O(3) quantum rotors on the square bilayer

Each site of the infinite square bilayer (one layer directly above the other) has a unit vector n with 3 components, whose squared angular momentum L² has levels l(l + 1). A site has 4 in-plane bonds and 1 interlayer bond.
H = ½ Σ L_i² − 0.2 Σ_in-plane n_i·n_j − 0.4 Σ_interlayer n_i·n_j.
Bound the ground-state energy per site, e.

Bounds are rounded outwards (lower ones down, upper ones up). Gaps come from the printed bounds.

Write the coupling as −0.6n·γn, where the matrix γ has 1/6 on in-plane bonds and 1/3 on interlayer bonds. Then −1 ≤ γ ≤ 1, and dropping L² gives e ≥ −0.6. Next give each bond the share |γ_ij| of its ends' kinetic energy. Its ground state is rotation invariant, and there it is |γ_ij| times the pendulum L² − 1.2 cos θ, with cos θ = n_i·n_j, which is tridiagonal on the zonal harmonics C_l, since cos θ C_l = ((l + 1)C_(l+1) + l C_(l−1))/(2l + 1). Its off-diagonal entries are negative, so putting any positive numbers in place of the C_l bounds it by the least ratio of a row's value to its C_l. Successive ratios C_l/C_(l−1) = 0.186, 0.0873, 1, 1, … give at least −0.2235. The shares add up to ½ per site, so e ≥ −0.112.

Completing a square gives L_i² ≥ div F_i − F_i² for any tangent field F_i. For a matrix B = b(γ), let F_i be the part of (Bn)_i tangent to the sphere, and s = n_i·(Bn)_i. Then L_i² ≥ 2(B_ii − s) + s² − (Bn)_i², and s² − 2s ≥ −1. What is left of H is a quadratic form in unit vectors, which its extreme eigenvalue bounds, so
e ≥ tr b − 1/2 − ½ max(b² + 1.2γ),
with the trace taken per site and the maximum over −1 ≤ γ ≤ 1. Closed walks, with steps u = 1/6 and v = 1/3, give tr γ² = 4u² + v² = 2/9, tr γ⁴ = 36u⁴ + 24u²v² + v⁴ = 37/324 and tr γ⁶ = 400u⁶ + 540u⁴v² + 60u²v⁴ + v⁶ = 56/729, while tr γ = tr γ³ = tr γ⁵ = 0.
b = 1.205 − 0.498γ has tr b = 1.205 and b² + 1.2γ = 1.452025 − 0.00018γ + 0.248004γ² ≤ 1.7003, so e ≥ −0.146.
b = 1.194 − 0.536γ − 0.173γ² has tr b ≈ 1.15556 and b² + 1.2γ = 1.425636 − 0.079968γ − 0.125828γ² + 0.185456γ³ + 0.029929γ⁴ ≤ 1.4353, so e ≥ −0.063.
b = 1.173 − 0.512γ − 0.161γ² − 0.081γ³ has tr b ≈ 1.13722 and b² + 1.2γ = 1.375929 − 0.001152γ − 0.115562γ² − 0.025162γ³ + 0.108865γ⁴ + 0.026082γ⁵ + 0.006561γ⁶ ≤ 1.3761, so e ≥ −0.051.
The spherical model's b = √(1.2799 − 1.2γ) has tr b ≥ 1.0974 by Gauss quadrature, so e ≥ −0.043.

From above, independent rotors with |ψ|² = exp(κ cos θ) have ⟨cos θ⟩ = m(κ) = coth κ − 1/κ and energy ¼κm − 0.6m². No κ that was tried goes below 0. Let h = 1.2γn. The Jastrow state |ψ|² = exp(½β Σ n·h) has, by parts, the energy (¼β − ½)⟨n·h⟩. Take β = 0.92. Given the neighbours, n·h has the mean |h|m(β|h|). As m(x)/x falls, |h| ≤ 1.2, and ⟨h²⟩ ≥ 0.32 by Griffiths' inequality, ⟨n·h⟩ ≥ (4/15)m(1.104) ≥ 0.09098, and e ≤ −0.024. If |ψ|² is the distribution of the directions of correlated Gaussian vectors, the bound is only −0.019.

The table collects the lower bounds, by the degree of b. Gaps to −0.024 are relative to the best trial state's |e|, 0.024.
method | e ≥ | gap | seconds
single bonds | −0.112 | 367% | –
degree 1 | −0.146 | 508% | 0.01
degree 2 | −0.063 | 163% | 0.008
degree 3 | −0.051 | 113% | 0.01
degree 5 | −0.045 | 88% | 0.01
degree 8 | −0.043 | 79% | 0.04
square root | −0.043 | 79% | 0.2
So −0.043 ≤ e ≤ −0.024. Second-order perturbation theory gives −(2 × 0.04 + 1/2 × 0.16)/6 ≈ −0.027, which isn't excluded. Spin waves give −0.6 + 1.056 ≈ 0.46, above a trial state.

With the coupling scaled, and the better lower bound's gap relative to the size of the upper bound:
factor | e ≥ (bonds) | e ≥ (square root) | e ≤ | state | gap
1/8 | −0.001875 | −0.000626 | −0.000416 | Jastrow | 50%
1/4 | −0.00748 | −0.00251 | −0.00165 | Jastrow | 52%
1/2 | −0.0294 | −0.0102 | −0.0065 | Jastrow | 57%
2 | −0.381 | −0.207 | −0.084 | Gaussian | 146%
4 | −1.116 | −0.789 | −0.606 | product | 30%
16 | −6.761 | −5.878 | −5.601 | product | 4.9%